Ground state of 5 logarithmic charges on the interval (−2, 3) beside 3 fixed charges

5 classical unit charges move on the interval (−2, 3), with the pair energy −ln|x − x′|. Each also has the energy U(x) = −(1/2) ln|x + 2| − 3 ln|x| − (3/2) ln|x − 3|, from a charge 1/2 fixed at −2, a charge 3 fixed at 0 and a charge 3/2 fixed at 3. Find the lowest energy E₀, and how many charges lie on each side of 0.

Bounds, including the cost of any other n, are rounded outwards (lower ones down, upper ones up). Gaps come from the printed bounds.

With the order fixed, and the number n of charges left of 0, every term is convex, so the energy lies above its tangent plane and a stationary point is that sector's minimum. Following Stieltjes, let y = Π(x − x_i). The force on x_i from the other mobile charges is y″/(2y′), and must equal U′ = −(1/2)/(x + 2) − 3/x − (3/2)/(x − 3). So (x³ − x² − 6x)y″ + (10x² − 3x − 36)y′ vanishes at all 5 zeros of y, and is a multiple of y. The leading power fixes the factor as 70x + λ, with λ still free.

Moving 70xy to the left leaves a tridiagonal eigenvalue problem for λ:
1 ↦ −70x
x ↦ −60x² − 3x − 36
x² ↦ −48x³ − 8x² − 84x
x³ ↦ −34x⁴ − 15x³ − 144x²
x⁴ ↦ −18x⁵ − 24x⁴ − 216x³
x⁵ ↦ −35x⁵ − 300x⁴
The leading minors of λ minus this matrix, by the three-term recursion, are
λ
λ² + 3λ − 2520
λ³ + 11λ² − 7536λ − 20160
λ⁴ + 26λ³ − 14283λ² − 153936λ + 17115840
λ⁵ + 50λ⁴ − 21003λ³ − 577512λ² + 68765760λ + 558835200
λ⁶ + 85λ⁵ − 24653λ⁴ − 1453017λ³ + 125681040λ² + 3796891200λ − 72866304000

The last has 6 real roots. Each gives a y with a different n, as isolating its zeros in interval arithmetic shows, so every sector is covered. Σx and E use the unrounded zeros.
λ | Σx | zeros | n | E, at least
−157.752 | −6.82 | −1.954, −1.766, −1.45, −1.046, −0.603 | 5 | −6.6598
−96.161 | −3.398 | −1.943, −1.709, −1.317, −0.812, 2.383 | 4 | −15.0071
−39.748 | −0.264 | −1.927, −1.624, −1.104, 1.833, 2.558 | 3 | −19.2539
13.993 | 2.722 | −1.9, −1.468, 1.351, 2.09, 2.648 | 2 | −19.727624
68.393 | 5.744 | −1.836, 0.977, 1.649, 2.247, 2.707 | 1 | −16.4200
126.275 | 8.96 | 0.714, 1.284, 1.852, 2.359, 2.751 | 0 | −8.9309
Each sector attains its E, so −19.727624 ≤ E₀ ≤ −19.727623, with n = 2. Any other n costs at least 0.47 more. For n = 2, y ≈ x⁵ − 2.722x⁴ − 5.782x³ + 15.74x² + 8.107x − 20.86.

Cluster bounds, for comparison. Averaging over all subsets of m charges, E is 20/(m(m − 1)) times the mean energy of a subset in the weaker field tU, with t = (m − 1)/4. The same equation gives a subset's minimum. The last column is the gap per pair, relative to the unit coupling.
m | t | best positions | minimum | factor | lower bound | gap
2 | 1/4 | −1.828, 2.359 | −2.91572 | 10 | −29.158 | 94%
3 | 1/2 | −1.834, 1.47, 2.576 | −6.78625 | 10/3 | −22.621 | 29%
4 | 3/4 | −1.901, −1.37, 1.703, 2.566 | −12.78375 | 5/3 | −21.307 | 16%